Freezing one spin at a time: a lower bound for an acyclic C₁₄H₁₆ dication in the Hubbard model

The neutral parent is C₁₄H₁₆, with the SMILES C=CC=CC(=C)C(C=C)=C(C=C)C=C. Its 14 carbons, numbered in that order, have one π orbital each, and the 13 bonds are 1–2–3–4–5–6, 7–8–9, 10–11–12, 13–14, 5–7, 7–10 and 10–13. The Hamiltonian is H = −Σ tᵢⱼhᵢⱼ + U Σ nᵢ↑nᵢ↓, where hᵢⱼ = Σσ (c†ᵢσ cⱼσ + h.c.) hops along a bond. The hopping tᵢⱼ is 0.9 on 2–3, 4–5, 5–7, 7–8, 10–11 and 10–13, and 1.1 on the other bonds, with U = 2.

We bound E₀, the lowest energy of this finite lattice model with 12 π electrons, from below using only 14×14 matrices.

Bounds are rounded outwards (lower ones down, upper ones up), unless marked “about”. Gaps and percentages come from the printed numbers.

The Hückel levels are ±2.204, ±1.774, ±1.448, ±1.204, ±1.100, ±0.634 and ±0.410, so 12 free electrons close a shell below a gap of 0.224. Minimizing the one-body part and the interaction separately gives about −16.73. From above, the best determinant found, with Sᶻ = 1, gives −11.591 and a matrix-product state of bond dimension 200 gives E₀ ≤ −12.504, a correlation energy of 0.913.

Every multiplet has a state with six electrons of each spin. Write H = H↑ + H↓, where H↑ has the up spins' one-body terms and half of the interaction. The down electrons don't move in H↑ (a Falicov–Kimball model), so its minimum is found by freezing them on six atoms, raising those by 1, and filling the lowest six levels. H↓ has the same minimum. There are 3,003 patterns, in 1,839 symmetry classes, and all were bounded in interval arithmetic in 0.1 s. These are the lowest eight and the highest two. A bond is cut if just one of its ends holds a frozen electron.

frozen on | equivalent patterns | bonds cut | moving electrons there | energy ≥
{6, 7, 9, 10, 12, 14} | 1 | 8 | 1.35 | −6.6404
{1, 6, 9, 10, 12, 14} | 1 | 8 | 1.35 | −6.5893
{4, 6, 7, 9, 12, 14} | 1 | 9 | 1.34 | −6.5863
{4, 6, 9, 10, 12, 14} | 1 | 9 | 1.35 | −6.5839
{1, 6, 7, 9, 12, 14} | 1 | 8 | 1.36 | −6.5760
{4, 6, 7, 9, 10, 12} | 2 | 9 | 1.37 | −6.5745
{4, 6, 7, 10, 12, 14} | 1 | 9 | 1.38 | −6.5722
{1, 7, 9, 10, 12, 14} | 1 | 8 | 1.37 | −6.5708
{3, 4, 11, 12, 13, 14} | 1 | 4 | 2.22 | −5.9173
{1, 2, 11, 12, 13, 14} | 1 | 3 | 2.21 | −5.9118

With {6, 7, 9, 10, 12, 14} frozen, the filled levels are −1.867, −1.523, −1.203, −0.916, −0.708 and −0.423, and the next is 0.462. Before rounding, the filled levels add up to the table's first energy, so E₀ ≥ 2×(−6.6404) = −13.2808. That closes 82% of the distance from −16.73 to the upper bound and leaves 85% of the correlation energy.

Nothing yet makes the frozen and the moving electrons share one density, as the two spins do at Sᶻ = 0 in any multiplet. Adding Σ wᵢ(nᵢ↑ − nᵢ↓) to H↑ and subtracting it from H↓ leaves H unchanged, and keeps the halves mirror images. A moving electron now pays wᵢ and a frozen one −wᵢ. The table gives mean densities per spin and atom for the pattern above, each rounded on its own, and tuned values of w, with w₁ = 0.

equivalent atoms | frozen | moving | trial state | w
1 | 0 | 0.53 | 0.46 | 0
2 | 0 | 0.50 | 0.48 | 0.06
3 | 0 | 0.55 | 0.45 | 0.04
4 | 0 | 0.48 | 0.46 | 0.02
5 | 0 | 0.63 | 0.43 | 0.08
6 | 1 | 0.20 | 0.36 | −0.05
7 | 1 | 0.25 | 0.39 | 0
8 | 0 | 0.65 | 0.45 | 0.06
9 | 1 | 0.22 | 0.42 | −0.01
10 | 1 | 0.25 | 0.38 | 0
11, 13 | 0 | 0.66 | 0.45 | 0.06
12, 14 | 1 | 0.22 | 0.41 | 0.01

lowest patterns now | bonds cut | filled levels' sum ≥ | Σw over the pattern | energy ≥
{5, 7, 9, 10, 12, 14} | 8 | −6.3394 | 0.09 | −6.4294
{1, 3, 5, 6, 8, 11} | 9 | −6.2388 | 0.19 | −6.4288
{3, 5, 6, 8, 12, 14} | 8 | −6.2785 | 0.15 | −6.4285
{2, 5, 7, 9, 12, 14} | 9 | −6.2775 | 0.15 | −6.4275
{1, 3, 5, 6, 8, 12} | 8 | −6.2863 | 0.14 | −6.4263
{3, 5, 6, 8, 12, 13} | 9 | −6.2252 | 0.2 | −6.4252

So E₀ ≥ 2×(−6.4294) = −12.8588, and the gap shrinks by 54%, to 39% of the correlation energy. For other U and electron numbers N the same steps give:

U | N | a lowest pattern at w = 0 | bonds cut | E₀ ≥ | with tuned w | E₀ ≤ (determinant)
−4 | 12 | {1, 3, 5, 8, 11, 13} | 12 | −32.634 | −32.307 | −29.850
0.5 | 12 | {6, 7, 9, 10, 12, 14} | 8 | −15.712 | −15.528 | −15.417
4 | 12 | {6, 7, 9, 10, 12, 14} | 8 | −11.138 | −10.628 | −7.921
8 | 12 | {1, 3, 8, 9, 12, 14} | 6 | −9.146 | −8.581 | −5.262
16 | 12 | {1, 6, 8, 9, 12, 14} | 5 | −8.000 | −7.371 | −4.303
2 | 10 | {1, 4, 6, 9, 12} | 6 | −13.360 | −12.950 | −11.757
2 | 14 | {2, 4, 6, 7, 9, 11, 13} | 13 | −12.202 | −12.202 | −10.578